The ³P terms of d⁶ with contact repulsion: a test of Hund's first rule by pair counting

Six spin-½ fermions occupy the 10 states of one l = 2 shell, without spin–orbit coupling. With n_λ the number of pairs of orbital angular momentum λ,
H = 100 n₀ + 29 n₂ + 29 n₄,
scaled and rounded from a contact repulsion. Bound E, the lowest of the two ³P terms, and compare it with the term that Hund's rules pick.

After allowing for any numerical error, bounds are rounded outwards (lower ones down, upper ones up). The percentage comes from the printed numbers.

Hund's term ⁵D occurs once and contains the determinant with m = 2, …, −2 up and m = 2 down. That has n₀ = 1/5, n₁ = 18/5, n₂ = 1, n₃ = 42/5 and n₄ = 9/5, so E(⁵D) = 101.2.

Minimizing ⟨H⟩ over mean n_λ ≥ 0, under conditions that every state obeys, bounds E from below. Of the 15 pairs, spin 1 makes Y = n₁ + n₃ = S(S + 1)/2 + 3·6·4/8 = 10 triplets. L = 1 fixes X = 2 n₁ + 6 n₂ + 12 n₃ + 20 n₄ at 2 + 6·4·6 = 146. So E ≥ 145.0, at n₁ = 2/5, n₂ = 5 and n₃ = 48/5. The squares of the charge and spin multipoles of rank k ≤ 4 can't be negative: G_k = 6 + 2 Σ R_k n_λ ≥ 0 and G′_k = 18 + 2 (Σ_(λ odd) − 3 Σ_(λ even)) R_k n_λ ≥ 0, with the 6j symbol R_k = 5(−1)^λ{2 2 λ; 2 2 k}. The four holes form pairs too. In a channel of w = 2λ + 1 (singlet) or 3(2λ + 1) (triplet) states, reordering the operators counts h_λ = n_λ + w(1 − 2·6/10) ≥ 0 of them, so n₀ ≥ 1/5, n₁ ≥ 9/5, n₂ ≥ 1, n₃ ≥ 21/5 and n₄ ≥ 9/5. With v particles unpaired (the seniority), the quasi-spin Casimir gives n₀ = (6 − v)(6 − v)/20. The levels divide into 1 with v = 2 and 1 with v = 4, so n₀ ≤ 4/5.

Each step imposes the violated condition that raises the bound most. Only the closest runners-up are named.
1. Imposing n₀ ≥ 1/5 gives E ≥ 159.2, at n₀ = 1/5, n₁ = 7/25, n₂ = 24/5 and n₃ = 243/25. In its place, n₁ ≥ 9/5 would give no gain, n₄ ≥ 9/5 would give no gain and G₂ (which was −6.7) would give no gain.
2. Imposing n₁ ≥ 9/5 gains nothing, but moves the minimum to n₀ = 1/5, n₁ = 9/5, n₂ = 26/7, n₃ = 41/5 and n₄ = 38/35.
3. Imposing n₄ ≥ 9/5 gains nothing, but moves the minimum to n₀ = 1/5, n₁ = 14/5, n₂ = 3, n₃ = 36/5 and n₄ = 9/5.
Now all 13 hold. The linear program's multipliers give a certificate, in which no term after the first is negative in this sector. Using Σ n_λ = 15,
H = 159.2 + 71 h₀ − 29 (Y − 10) ≥ 159.2.

The best ³P vector in 8 determinants, with n_λ ≈ 0.20, 3.80, 2.29, 6.20, 2.51, gives E ≤ 159.3, so the linear program (1 ms) is sharp up to rounding. The sum rules alone missed by 25% of 58.1, that vector's distance to ⁵D.
So 58.0 ≤ E − E(⁵D) ≤ 58.1. The ³P terms obey Hund's first rule, as the sum rules already show.

Lower and upper bounds on the lowest term of each of these types, measured from ⁵D:
term | how many | linear program | at most
³P | 2 | 58.0 | 58.1
³D | 1 | 58.0 | 58.1
³F | 2 | 58.0 | 58.1
³G | 1 | 58.0 | 58.1
³H | 1 | 58.0 | 58.1